The best shape of cluster for the Hubbard model on the tetragonal lattice at n = 1

Spin-½ electrons move on an infinite three-dimensional lattice. The bond vectors, in the lattice basis, are of two types:
  α (in the layers): (1,0,0), (0,1,0), with t = 1
  β (between layers): (0,0,1), with t = 0.3
Each site has six bonds.

  H = −Σ_bonds t T_ij + Σ_sites (U/2) q_i²,

with T_ij = Σ_σ (c†_iσ c_jσ + h.c.) and q_i = n_i − 1. Here U = 3. There is n = 1 electron per site, and e is the ground-state energy per site.

Which of these clusters of five sites gives the highest lower bound on e? Sites are named by position, so 100 is the site at (1,0,0).
  (a) 000 001 002 003 010
  (b) 001 002 003 010 011
  (c) 001 002 010 011 102
  (d) 000 001 002 010 101
  (e) 000 001 002 011 111
  (f) 001 010 011 021 111
  (g) 000 001 002 010 011
  (h) 000 001 010 011 100
  (i) 000 001 010 100 110

Bounds are rounded outwards (lower ones down, upper ones up). Gaps come from the printed numbers.

Averaging a ground state over the lattice's symmetries keeps its energy and gives equivalent terms equal means. So if a cluster operator h has the same total coefficient, for each type of term, as one cell of H, then e = ⟨h⟩, which is at least the lowest level λ of h over all sectors of particle number and Sᶻ. Particle–hole symmetry makes a chemical potential unnecessary. A cluster's means refer to the lowest state of h, or to a mixture if there are several. A cell has two α bonds and one β bond, so with the sites numbered as listed, equal weights are:
cluster | bonds | shape | weight of a bond (α, β) | of a site
(a) | α 15, β 12 23 34 | path | 2, 1/3 | 1/5
(b) | α 15, β 12 23 45 | path | 2, 1/3 | 1/5
(c) | α 14 25, β 12 34 | path | 1, 1/2 | 1/5
(d) | α 14 25, β 12 23 | tree | 1, 1/2 | 1/5
(e) | α 24 45, β 12 23 | tree | 1, 1/2 | 1/5
(f) | α 13 34 35, β 23 | star | 2/3, 1 | 1/5
(g) | α 14 25, β 12 23 45 | 4-ring, one dangling site | 1, 1/3 | 1/5
(h) | α 13 15 24, β 12 34 | 4-ring, one dangling site | 2/3, 1/2 | 1/5
(i) | α 13 14 35 45, β 12 | 4-ring, one dangling site | 1/2, 1 | 1/5

Upper bounds come from trial states. Uncorrelated sites, filled at random so as to minimize just the on-site terms, have energy 0. A Hartree–Fock state in a doubled cell (local spins up to 0.27, hardly any net spin) gives e ≤ −0.9770. Separate rods holding 5/9 of the bonds, in matrix-product states of bond dimension 50, give e ≤ −0.8594. A gap is the distance from a lower bound to −0.9770, relative to the energy 0.9770 gained over the uncorrelated sites.

N lists the particle numbers in one optimal mixture, with uncertified probabilities.
cluster | equal weights | optimized weights | gap | N | seconds
(a) | −3.8063 | −3.3627 | 244% | 2 (0.046), 3 (0.235), 4 (0.006), 5 (0.427), 6 (0.006), 7 (0.235), 8 (0.045) | 0.1
(b) | −3.7805 | −3.3621 | 244% | 4 (0.204), 5 (0.593), 6 (0.203) | 0.1
(c) | −3.4728 | −3.3429 | 242% | 4 (0.203), 5 (0.593), 6 (0.204) | 0.1
(d) | −3.4727 | −3.3413 | 242% | 4 (0.203), 5 (0.594), 6 (0.203) | 0.1
(e) | −2.6115 | −2.4476 | 151% | 4 (0.13), 5 (0.74), 6 (0.13) | 0.1
(f) | −2.0072 | −1.7512 | 79% | 2 (0.01), 3 (0.04), 4 (0.16), 5 (0.58), 6 (0.16), 7 (0.04), 8 (0.01) | <0.1
(g) | −3.4525 | −3.3201 | 240% | 4 (0.204), 5 (0.592), 6 (0.204) | <0.1
(h) | −2.6249 | −2.2371 | 129% | 4 (0.02), 5 (0.95), 6 (0.02), others (0.01) | 0.2
(i) | −1.8799 | −1.8032 | 85% | 5 | <0.1

Cluster (f) is best after optimization, while with equal weights (i) is best. More bonds do not settle it: (g) has 5, against 4 in (f). Reweighting helps (a) most, by 0.4436.

The weights of (a) round to
  h = −2 T_15 − 0.3 T_12 + 0.95 q_1² + 0.55 q_5².
With 0, 1, 2, … electrons the lowest levels are about 1.50, −1.28, −3.363, −3.363, −3.363, −3.363, −3.363, −3.363, −3.363, −1.28, 1.50. The proved minimum gives e ≥ −3.3628. A separate certificate, not shown, has less rounded coefficients, and its own minimum over all particle numbers gives −3.3627.

The weights of (i) round to
  h = −1.22(T_13 + T_14)/2 − 0.78(T_35 + T_45)/2 − 0.3 T_12 + 1.02 q_1² − 0.08 q_2² + 0.14(q_3² + q_4²)/2 + 0.42 q_5².
The levels are about 1.50, −0.14, −1.33, −1.68, −1.768, −1.803, −1.768, −1.68, −1.33, −0.14, 1.50. The proved minimum gives e ≥ −1.8032.

For (f), h is the sum over rows of the coefficient times the average of the operators.
operators | equal share | mean at equal shares (uncertified) | optimized coefficient, rounded
q_i², total 1.5:
  q_1², q_4², q_5² | 3/5 | 0.22 | 0
  q_2² | 1/5 | 0.05 | 0
  q_3² | 1/5 | 0.45 | 1.5
The terms that leave no choice add −2(T_13 + T_34 + T_35)/3 − 0.3 T_23.
The levels are about 1.50, −0.66, −1.751, −1.751, −1.751, −1.751, −1.751, −1.751, −1.751, −0.66, 1.50. The proved minimum gives e ≥ −1.7512. Equal weights let ⟨q_3²⟩ exceed ⟨q_2²⟩ by 0.40, and the optimum brings both to about 0.35.

The gap 0.7742 of (f) splits among the terms of H by the difference of their uncertified means:
term | coefficient per site | mean in the bound | in the best trial state | part of the gap
T_ij on α bonds | −2 | 1.0662 | 0.7184 | 0.696
T_ij on β bonds | −0.3 | 0.4798 | 0.2155 | 0.079
q_i² | 1.5 | 0.3501 | 0.3496 | −0.001

Two shapes can share H, each adding its own λ. Pairing (f) with (i) gives −1.7138, and pairing it with (a), (b), (c), (d), (e), (g) or (h) gains nothing at this precision.

Result: −1.7138 ≤ e ≤ −0.9770, a gap of 75%. The lower bound comes from pairing (f) with (i), by a separate certificate that is not shown.

With U tripled, the optimized bounds become (a) −2.3722, (b) −2.3700, (c) −2.3569, (d) −2.3557, (e) −1.4974, (f) −1.0119, (g) −2.3418, (h) −1.3771 and (i) −1.0704, so the lead is unchanged.